Pairing of 25 active electrons in Hückel levels of a truncated icosahedron: quasi-spin bounds

Above a frozen core, the model keeps four levels (g_u, g_g+h_g, h_u, t_1u) at ε = 0, 0.56, 0.94, 1.7 (in model units), with room for 4, 9, 5, 3 time-reversed pairs. Of the 25 electrons, one in h_u stays unpaired (seniority 1), and its fixed energy 0.94 is left out. With p_j pairs in level j, and S₊ = Σ S_j₊ creating a pair in any state,
H = 1.12 p₂ + 1.88 p₃ + 3.4 p₄ − G S₊S₋, G = 0.4.
Bound the lowest energy E in this sector.

Bounds are rounded outwards (lower ones down, upper ones up), and the terms that go into them to the safe side. Gaps come from the printed numbers, unless stated otherwise.

Blocking leaves Ω = 4, 9, 4, 3 places for 12 pairs. The levels are quasi-spins 2, 9/2, 2, 3/2, with S_j₊S_j₋ = p_j(Ω_j − p_j + 1). The Fermi sea p = (4, 8, 0, 0) gives E ≤ 8.96 − 0.4·(4·1 + 8·2) = 0.96. The total quasi-spin is ≤ 10, so its Casimir gives S₊S₋ ≤ 12·9 = 108 and E ≥ 8.96 − 0.4·108 = −34.24. The state φ that attains 108 fills each level to 3/5, and has energy (3/5)·27.8 − 43.2 ≤ −26.52.

Cauchy–Schwarz. Here the hole ordering S₊S₋ = S₋S₊ + 4 does better. With weights w = 0.18, 0.42, 0.22, 0.18 of sum 1, S₋S₊ ≤ Σ S_j₋S_j₊/w_j, so H ≥ Σ f_j(p_j) − 1.6 with convex f_j:
f₁ = −(0.4/0.18)(p + 1)(4 − p), increments −4.44, 0, 4.44, 8.89
f₂ = 1.12 p − (0.4/0.42)(p + 1)(9 − p), increments −5.55, −3.64, −1.74, 0.17, …, 9.69
f₃ = 1.88 p − (0.4/0.22)(p + 1)(4 − p), increments −1.76, 1.88, 5.52, 9.15
f₄ = 3.4 p − (0.4/0.18)(p + 1)(3 − p), increments 1.18, 5.62, 10.07
The 12 smallest increments end at 4.44 (next: 5.52) and give p = (3, 6, 2, 1), so E ≥ −8.889 − 13.28 − 7.15 − 5.489 − 1.6 ≥ −36.41.

Schur complement. The state φ draws 12 of 20 places without replacement, so its energy variance is (12·8/19)·[60.1072/20 − (27.8/20)²] ≤ 5.423. Orthogonal to φ the quasi-spin is ≤ 9, so S₊S₋ ≤ 11·8 and H ≥ 8.96 − 0.4·88 = −26.24. The lower root of (−26.52 − E)(−26.24 − E) = 5.423 gives E ≥ −28.72.

Two-level pieces. Write H as a sum of three pieces, each with one step of the spectrum and a share of G, so that E is at least the sum of their minima. With q pairs above level k, a piece is tridiagonal in q, for two quasi-spins that Perron–Frobenius makes maximal.
k | piece | quasi-spins | q | lowest ≥
1 | 1.12 q − 0.124 S₊S₋ | 2, 8 | 8 to 12 | −3.018
2 | 0.76 q − 0.112 S₊S₋ | 13/2, 7/2 | 0 to 7 | −9.207
3 | 1.52 q − 0.164 S₊S₋ | 17/2, 3/2 | 0 to 3 | −15.449
Piece 1 has diagonal (−0.464, 0.408, 1.776, 3.64, 6) and off-diagonal −0.124·(√288, √420, √396, √240). Shifted by 3.018, its pivots are 2.55, 1.69, 0.978, 0.429, 0.42 > 0.
Piece 2 has diagonal (−2.688, −3.72, −4.304, −4.44, −4.128, −3.368, −2.16, −0.504) and off-diagonal −0.112·(√168, √396, √600, √720, √720, √588, √336). Shifted by 9.207, its pivots are 6.52, 5.16, 3.94, 2.86, 1.92, 1.13, 0.520, 0.61 > 0.
Piece 3 has diagonal (−11.808, −11.6, −10.736, −9.216) and off-diagonal −0.164·(√216, √308, √240). Shifted by 15.449, its pivots are 3.64, 2.25, 1.04, 0.0071 > 0.
Summing all three, E ≥ −27.674.

Barta. No off-diagonal element of H is positive, so E is at least the least local energy Hψ/ψ of any ψ > 0. With the amplitude Π x_j^p_j on each placement of the 12 pairs, Hψ/ψ = Σ 2ε_j p_j − G[12 + (Σ p_j/x_j)(Σ (Ω_j − p_j) x_j)]. For x = 1, 0.88, 0.794, 0.658, the five lowest of the 90 fillings p and the highest are
(4, 1, 4, 3): 18.84 − 0.4·(12 + 14.7335·7.04) ≥ −27.450
(0, 5, 4, 3): 23.32 − 0.4·(12 + 15.2789·7.52) ≥ −27.439
(4, 4, 4, 0): 12 − 0.4·(12 + 13.5833·6.374) ≥ −27.432
(3, 2, 4, 3): 19.96 − 0.4·(12 + 14.8698·7.16) ≥ −27.428
(1, 4, 4, 3): 22.2 − 0.4·(12 + 15.14251·7.4) ≥ −27.422
(1, 9, 0, 2): 16.88 − 0.4·(12 + 14.2668·6.834) ≥ −26.920
So E ≥ −27.450.

The projected BCS state (S₁₊ + 0.87 S₂₊ + 0.79 S₃₊ + 0.65 S₄₊)¹²|blocked⟩/12! has a squared norm of about 2281, the t¹² coefficient of (1 + t)⁴ (1 + 0.7569 t)⁹ (1 + 0.6241 t)⁴ (1 + 0.4225 t)³. It has ⟨p⟩ ≈ 2.74, 5.57, 2.28, 1.40 and, from unrounded values, Σ 2ε_j⟨p_j⟩ ≤ 15.30305 and ⟨S₊S₋⟩ ≥ 106.26817, so E ≤ 15.30305 − 0.4·106.26817 ≤ −27.2042. Barta's least and greatest local energies Hψ/ψ for a converged ψ > 0 (90 components, 10 ms) give −27.2045 ≤ E ≤ −27.2044, with ⟨p⟩ ≈ 2.74, 5.57, 2.28, 1.40. That upper bound is a gain of 28.1644 on the sea, of which this projected state misses 0.00071%.

The column G = 0.4 gives the gap from each lower bound above to −27.2044, as a share of that gain. The other two use their own gains, and retuned, unrounded bounds.
method | G = 0.1 | G = 0.4 | G = 1.6 | time
Casimir | 143% | 25% | 5.7% | <1 ms
Cauchy–Schwarz | 70% | 33% | 26% | 40 ms
Schur | 110% | 5.4% | 0.038% | <1 ms
two-level pieces | 31% | 1.7% | 0.090% | 20 ms
Barta | 14% | 0.87% | 0.043% | 40 ms